Casimir inequalities for a spin-(½, 1, ½, 3/2, ½, 3/2) Heisenberg branched chain with six sites and two pendant spins per cell

Each cell n ∈ ℤ has spins aₙ, bₙ, cₙ, dₙ, fₙ and gₙ of lengths ½, 1, ½, 3/2, ½ and 3/2 (ħ = 1), and

H = Σₙ [2 (aₙ·bₙ + bₙ·cₙ) + bₙ·dₙ + gₙ·bₙ₊₁ + dₙ·fₙ + fₙ·gₙ].

Bound the ground-state energy per cell, e, in exact rationals by adding angular momenta.

Bounds and percentage ranges are rounded outwards (lower ends down, upper ends up), but a fraction's decimal after ≈ is rounded to the nearest. The gap and percentages come from the printed bounds.

Averaged over n, let x = ⟨aₙ·bₙ + bₙ·cₙ⟩/2, y = ⟨bₙ·dₙ + gₙ·bₙ₊₁⟩/2 and z = ⟨dₙ·fₙ + fₙ·gₙ⟩/2, so that e = 4x + 2y + 2z. A block here is two groups of spins, with one coupling inside each and one between them. The pairs in a group of total length A add up to [A(A + 1) − Σs(s + 1)]/2, and groups of lengths A ≥ B have a scalar product in [−B(A + 1), AB]. A block's lowest level, averaged over its images under the lattice's symmetries, is a linear inequality on the means, and a linear program combines these.

Single bonds give x ≥ −1, y ≥ −5/2 and z ≥ −5/4, so e ≥ −4 − 5 − 5/2 = −23/2 = −11.5.

Blocks of three spins:
- b₂·(g₁ + d₂) ≥ −1×(3 + 1), so y ≥ −2 (the last optimum had −5/2).
- f₁·(d₁ + g₁) ≥ −½×(3 + 1), so z ≥ −1 (was −5/4).
Then e = 4x + 2y + 2z ≥ −4 − 4 − 2 = −10. An optimal point is x = −1, y = −2, z = −1.

Blocks of four spins:
- b₁·(a₁ + c₁ + d₁) ≥ −1×(5/2 + 1), so 2x + y ≥ −7/2 (was −4).
Then e = 2(2x + y) + 2z ≥ −7 − 2 = −9. An optimal point is x = −5/6, y = −11/6, z = −1. Such blocks of five or six gain nothing in x, y and z alone.

All two-group blocks of up to six among seven consecutive spins (ordered a₁, b₁, c₁, d₁, f₁, g₁, a₂, …), with 18 unknowns, stay at −9.

From above, take products of blocks in which two groups at full length are coupled to their least total spin. The projection theorem gives the moments, and a bond between blocks has their product. Periods of 1 and 2 cells were searched.
- Single spins, repeated every cell: point a₁, c₁, d₁, g₁ up and b₁, f₁ down. Then x = −1/2, y = −3/2 and z = −3/4, so e ≤ −13/2 = −6.5.
- Pairs: nothing lower was found.
- Up to five spins, repeated every cell: couple g₁ + a₂ + c₂ + d₂ (spin 4) with b₂ to total spin 3, pointing up, so that, for example, ⟨a₂·b₂⟩ = −5/8, ⟨g₁·b₂⟩ = −15/8, ⟨aᶻ₂⟩ = 15/32, ⟨gᶻ₁⟩ = 45/32 and ⟨bᶻ₂⟩ = −3/4; point f₁ down. Then x = −5/8, y = −15/8 and z = −45/64, so e ≤ −245/32 ≈ −7.6563.

Numerically, locally translation-invariant density matrices on 8 spins certify e ≥ −8.339 (2 s for the best cluster tried), and a matrix-product state of bond dimension 32 certifies e ≤ −8.292 (0.8 s). The gap between the rational bounds −9 and −245/32 is 1.34, about 16% of |e| ≈ 8.292. By the numerical bounds, the rational lower bound's own error is 49 to 53% of that gap.

The matrix-product state has x = −0.759, y = −1.650 and z = −0.978 (uncertified). Its excess over −9 is the sum of each inequality's slack times its multiplier:

inequality | slack | multiplier | product
2x + y ≥ −7/2 | 0.332 | 2 | 0.664
z ≥ −1 | 0.022 | 2 | 0.044

These products, from the rounded means, add up to 0.708.

With coupling J on the y and z bonds, e = 4x + 2Jy + 2Jz. Other blocks then matter too:
- b₂·(g₁ + a₂ + c₂ + d₂) ≥ −1×(4 + 1), so x + y ≥ −5/2.

J | optimal x, y, z | e ≥
0 to 2 | −1, −3/2, −1 | −4 − 5J
2 to 8 | −1/2, −2, −1 | −2 − 6J